Bounds on the spin states of a ligand-bridged chain of three spin-1/2 ions, with an extra electron

The cluster has five orbitals and eight electrons, with model parameters in eV:
- ions A, B and C: orbital d₁ at ε = −2; U = 4
- ligands L and M: orbital p at ε = −3; U = 3
Each atom has Σ εᵢnᵢ + U Σ nᵢ↑nᵢ↓. The hopping −t Σσ (c†ᵢσ cⱼσ + h.c.) has t = 1.5 for A(d₁)–L(p), B(d₁)–L(p), B(d₁)–M(p) and C(d₁)–M(p).

E(S) is this finite model's lowest energy with total spin S, measured from −10 eV, the rounded minimum without hopping. Which spin is lowest, and how much of the Hilbert space does a proof need?

Bounds are rounded outwards (lower ones down, upper ones up, after a tiny safety margin that can shift even round values). Unless stated otherwise, differences and percentages come from the printed numbers, and those marked ≤ are rounded up.

Write n(s) for an atom with n electrons and spin s. The atomic multiplets used below are
- A, B and C: 0(0) at 0; 1(1/2) at −2; 2(0) at 0
- L and M: 0(0) at 0; 1(1/2) at −3; 2(0) at −3

Sort the states of spin S into classes by the multiplet on each atom, merging classes that differ by a symmetry of the bond pattern. If a state's parts have lengths xₖ, then ⟨H⟩ ≥ Σ fₖxₖ² − 2Σ τₖₗxₖxₗ, where fₖ is class k's atomic energy and τₖₗ, for l < k, is the norm of the hopping between two classes. So this comparison matrix's lowest eigenvalue bounds E(S) from below. The matrix has nine classes for S = 0 and six classes for S = 1.

class | A L B M C | f | τ to earlier rows, S = 0 | τ to earlier rows, S = 1 | x² at the bound, S = 0 | true weight
1 | 1(1/2) 2(0) 2(0) 2(0) 1(1/2) | 0 | – | – | 0.080 | 0.080
2 | 2(0) 2(0) 1(1/2) 2(0) 1(1/2) | 0 | – | – | 0.324 | 0.324
3 | 2(0) 1(1/2) 2(0) 2(0) 1(1/2) | 2 | 2.12 to 1, 1.50 to 2 | 2.12 to 1, 1.50 to 2 | 0.162 | 0.162
4 | 2(0) 2(0) 1(1/2) 1(1/2) 2(0) | 2 | 1.50 to 2 | 1.50 to 2 | 0.219 | 0.219
5 | 2(0) 2(0) 2(0) 1(1/2) 1(1/2) | 2 | 1.50 to 2 | 1.50 to 2 | 0.074 | 0.074
6 | 2(0) 1(1/2) 2(0) 1(1/2) 2(0) | 4 | 2.12 to 3, 2.12 to 4 | 2.12 to 3, 2.12 to 4 | 0.069 | 0.069
7 | 2(0) 2(0) 0(0) 2(0) 2(0) | 4 | 3.00 to 4 | no such state | 0.040 | 0.040
8 | 2(0) 2(0) 2(0) 2(0) 0(0) | 4 | 2.12 to 5 | no such state | 0.007 | 0.007
9 | 2(0) 2(0) 2(0) 0(0) 2(0) | 7 | 2.12 to 4, 2.12 to 5 | no such state | 0.025 | 0.025

With their entries unrounded, the matrices' lowest eigenvalues are at least −3.0097 and −2.5867. Next, keep all states below a cut in f. Alone they give an upper bound. Keeping their coupling to the rest, whose own block is replaced by floors from its comparison matrix, gives a lower bound. For S = 0 the cuts keep 3, 9 and 13 of 15 states. The last row is a verified diagonalization, and the others took 0.07 s in all.

method | E(0) | E(1)
classes by charge alone | ≥ −3.010 | ≥ −2.587
classes by multiplet | ≥ −3.010 | ≥ −2.587
cut at 1 eV | [−3.010, 0.001] | [−2.587, 0.001]
cut at 3 eV | [−3.010, −2.162] | [−2.587, −2.162]
cut at 6 eV | [−3.010, −2.795] | [−2.587, −2.586]
all states | [−3.0097, −3.0096] | [−2.5867, −2.5866]

For S = 0 the multiplet bound is tight to 10⁻⁶ eV before rounding. The ground state is a singlet, and the triplet is 422.9 to 423.1 meV higher. Given its upper bound, the rows down to classes by charge alone already exclude the other spin shown.

With every hopping scaled, the bound by multiplet and a numerical eigenvector give these brackets.

factor | E(0) | E(1) | width/|E(0)|
0.25 | [−0.26750, −0.26749] | [−0.26043, −0.26042] | ≤0.01%
0.5 | [−0.96167, −0.96166] | [−0.88936, −0.88935] | ≤0.01%
1.5 | [−5.38844, −5.38843] | [−4.48559, −4.48558] | ≤0.01%
2 | [−7.87333, −7.87332] | [−6.45379, −6.45378] | ≤0.01%